Ground-state phase diagram of the 4-state Potts model on the kagome lattice

The infinite kagome lattice consists of the integer points (x, y) with x and y not both even, with metric R² = x² + xy + y². Each site has one of 4 colours s, and H = Σ J δ(sᵢ, sⱼ), counting each pair once, with couplings labelled by symmetry class.

class | R² | example | pairs per site
1 | 1 | (1,0) to (0,1) | 2
3 | 4 | (0,1) to (2,1), a site at its midpoint | 2
3′ | 4 | (−1,0) to (1,0), no site at its midpoint | 1

Bound the ground-state energy per site, E₀, for all real J₁, J₃ and J₃′.

With spatial averages P = ⟨δ(sᵢ, sⱼ)⟩, the energy per site is E = 2J₁P₁ + 2J₃P₃ + J₃′P₃′. An inequality that holds in every state of a small cluster can be averaged over all the cluster's symmetry images. That makes it a linear constraint on these moments in any configuration, periodic or not. Below, a, b, c, … are the values on a cluster's sites, in order, and brackets give the classes of their pairs.

On the straight row a (0,1), b (1,1), c (2,1) [ab, bc in class 1; ac in 3], weights 1, −1, 1 give ⟨Σ N²⟩ = 3 − 4P₁ + 2P₃ ≥ 1, or L₁ = 1 − 2P₁ + P₃ ≥ 0. Here N is the total weight of the sites of one colour, and 4 integers with a given sum have the least Σ N² when as equal as possible.
On the equilateral triangle a (1,0), b (3,0), c (1,2) [ac, bc in 3; ab in 3′], weights 1, 1, −1 give ⟨Σ N²⟩ = 3 − 4P₃ + 2P₃′ ≥ 1, or L₂ = 1 − 2P₃ + P₃′ ≥ 0.
On a (−1,0), b (−1,1), c (0,1), d (1,0) [ab, bc, cd in 1; da in 3′], one of a = b, b = c, c = d, d ≠ a must fail. Their failure rates obey 3(1 − P₁) + (P₃′) ≥ 1, or L₃ = 2 − 3P₁ + P₃′ ≥ 0.
On (1,0), (−1,1), (0,1) [ac, bc in 1; ab in a further class 2, with R² = 3], weights 1, 1, −1 give ⟨Σ N²⟩ = 3 − 4P₁ + 2P₂ ≥ 1, or 1 − 2P₁ + P₂ ≥ 0. On a (3,0), b (0,1), c (1,1), d (1,3) [bc in 1; ac in 2; cd in 3; ab, ad, bd in a further class 4, with R² = 7], weights 1, 1, −1, 1 give ⟨Σ N²⟩ = 4 − 2P₁ − 2P₃ − 2P₂ + 6P₄ ≥ 1+1, or 1 − P₁ − P₃ − P₂ + 3P₄ ≥ 0. On a (0,−1), b (−1,0), c (1,0), d (−2,1), e (0,1) [ab, bd, ce in 1; ac, be in 2; ad, de in 3; ae, bc in 3′; cd in 4], weights 1, −1, −1, 1, 1 give ⟨Σ N²⟩ = 5 − 6P₁ + 4P₃ + 4P₃′ − 4P₂ − 2P₄ ≥ 1, or 2 − 3P₁ + 2P₃ + 2P₃′ − 2P₂ − P₄ ≥ 0. Adding these three with weights 7, 1 and 3 cancels P₂ and P₄ and leaves L₄ = 14 − 24P₁ + 5P₃ + 6P₃′ ≥ 0.
On a (0,−1), b (−1,0), c (1,0), d (0,1), e (1,1) [ab, cd, ce, de in 1; ac, bd in 2; ad, bc in 3′; ae, be in 4], weights −1, −1, 1, 1, 1 give ⟨Σ N²⟩ = 5 + 8P₁ − 4P₃′ − 4P₂ − 4P₄ ≥ 1, or 1 + 2P₁ − P₃′ − P₂ − P₄ ≥ 0. On a (2,−1), b (1,0), c (−1,1), d (0,1), e (1,1), f (1,2) [ab, bd, be, cd, de, ef in 1; ae, bc, df in 2; ad, bf, ce in 3; ac, af, cf in 4], unit weights give ⟨Σ N²⟩ = 6 + 12P₁ + 6P₃ + 6P₂ + 6P₄ ≥ 4+4+1+1, or −2 + 6P₁ + 3P₃ + 3P₂ + 3P₄ ≥ 0. Adding these two with weights 3 and 1 cancels P₂ and P₄ and leaves L₅ = 1 + 12P₁ + 3P₃ − 3P₃′ ≥ 0.

These, with the obvious P₁ ≥ 0, P₃ ≥ 0, P₃′ ≥ 0 and 1 − P₃′ ≥ 0, enclose a polytope with 13 vertices. As E is linear, its least value at a vertex bounds E₀ from below.

vertex | k with Lₖ = 0 | P₁ | P₃ | P₃′ | E
I | 1, 2, 3 | 1 | 1 | 1 | 2J₁ + 2J₃ + J₃′
II | 2 | 0 | 1 | 1 | 2J₃ + J₃′
III | 5 | 0 | 2/3 | 1 | (4J₃ + 3J₃′)/3
IV | 1 | 1/2 | 0 | 0 | J₁
V | – | 0 | 0 | 0 | 0
VI | 2, 3 | 2/3 | 1/2 | 0 | (4J₁ + 3J₃)/3
VII | 1 | 1/2 | 0 | 1 | J₁ + J₃′
VIII | 5 | 1/6 | 0 | 1 | (J₁ + 3J₃′)/3
IX | 2 | 0 | 1/2 | 0 | J₃
X | 5 | 0 | 0 | 1/3 | J₃′/3
XI | 1, 3, 4 | 3/4 | 1/2 | 1/4 | (6J₁ + 4J₃ + J₃′)/4
XII | 3, 4 | 2/3 | 2/5 | 0 | (20J₁ + 12J₃)/15
XIII | 1, 4 | 9/14 | 2/7 | 0 | (9J₁ + 4J₃)/7

Periodic structures realize these:
I: colour 1 everywhere.
II: colour 1 at (1,0); colour 2 at (0,1); otherwise colour 3, with periods (2,0), (0,2) (3-site cell).
III: colour 1 at (1,0); colour 2 at (1,2); colour 3 at (0,1), (0,3); otherwise colour 4, with periods (2,0), (−2,4) (6-site cell).
IV: colour 1 at (3,0), (0,1), (1,3); colour 2 at (1,1), (2,1), (1,2); otherwise colour 3, with periods (2,2), (−2,4) (9-site √3×√3 cell).
V: colour 1 where 2x + y ≡ 0 mod 6; colour 2 for 3; colour 3 for 1, 4; otherwise colour 4 (9-site √3×√3 cell).
VI: colour 1 at (1,0), (0,1), (1,1), (2,1), (1,2), (1,3); otherwise colour 2, with periods (4,0), (0,4) (12-site 2×2 cell).
VII: colour 1 at (1,0), (3,0), (0,1), (3,1), (0,3), (1,3); otherwise colour 2, with periods (4,0), (0,4) (12-site 2×2 cell).
VIII: colour 1 at (3,1), (1,3); colour 2 at (1,1), (3,3); colour 3 at (1,0), (3,0), (0,1), (0,3); otherwise colour 4, with periods (4,0), (0,4) (12-site 2×2 cell).
IX: colour 1 at (1,0), (1,2); colour 2 at (3,0), (3,2); colour 3 at (0,1), (2,1), (1,3), (3,3); otherwise colour 4, with periods (4,0), (0,4) (12-site 2×2 cell).
X: colour 1 at (0,−1), (0,1), (3,1), (1,3), (−1,4), (3,4); colour 2 at (1,−1), (4,−1), (−1,1), (1,2), (3,2), (4,3); colour 3 at (3,−1), (−1,0), (1,0), (2,1), (−1,3), (2,3); otherwise colour 4, with periods (6,0), (0,6) (27-site 3×3 cell).
XI: colour 1 at (1,−2), (0,−1), (1,−1), (2,−1), (−1,0), (1,0), (−2,1), (−1,1), (0,1), (1,1), (−1,2), (3,3); colour 2 at (3,−2), (7,0), (6,1), (7,1), (1,2), (−1,3), (0,3), (1,3), (2,3), (1,4), (0,5), (1,5); otherwise colour 3, with periods (4,4), (−4,8) (36-site 2√3×2√3 cell).

No structure was found for XII or XIII, so the bounds do not meet everywhere. At J₁ = −3, J₃ = 1, J₃′ = 1, for example, XIII and XI give −23/7 ≤ E₀ ≤ −13/4, a gap of 0.57% of the range of the realized vertices' energies, −13/4 to 3. A realized vertex is a ground state wherever no adjacent vertex (in brackets) is lower, for example:
V: J₁ ≥ 0 (IV), J₃ ≥ 0 (IX), J₃′ ≥ 0 (X).
VI: 2J₁ + 3J₃ + 3J₃′ ≥ 0 (I), J₁ ≤ 0 (IX), J₃ ≤ 0 (XII).
VII: J₁ + 2J₃ ≥ 0 (I), J₃′ ≤ 0 (IV), J₁ ≤ 0 (VIII).
VIII: 4J₃ ≥ J₁ (III), J₁ ≥ 0 (VII), J₁ + 2J₃′ ≤ 0 (X).
IX: J₃ + J₃′ ≥ 0 (II), J₃ ≤ 0 (V), J₁ ≥ 0 (VI).
X: 2J₃ + J₃′ ≥ 0 (III), J₃′ ≤ 0 (V), J₁ + 2J₃′ ≥ 0 (VIII).
XI: 2J₁ + 4J₃ + 3J₃′ ≥ 0 (I), 10J₁ + 12J₃ + 15J₃′ ≤ 0 (XII), 6J₁ + 12J₃ + 7J₃′ ≤ 0 (XIII).

The last table starts from the box in which each moment has its own range, and admits the Lₖ by cluster size. It counts the region's vertices and those that a structure realizes. The searches whose results were kept took 0.2 s.

inequalities | vertices | realized | relative volume
none | 8 | 3 | 1.98
up to 3 sites | 8 | 6 | 1.03
up to 4 sites | 9 | 7 | 1.025
up to 5 sites | 11 | 8 | 1.024
up to 6 sites | 13 | 11 | 1.00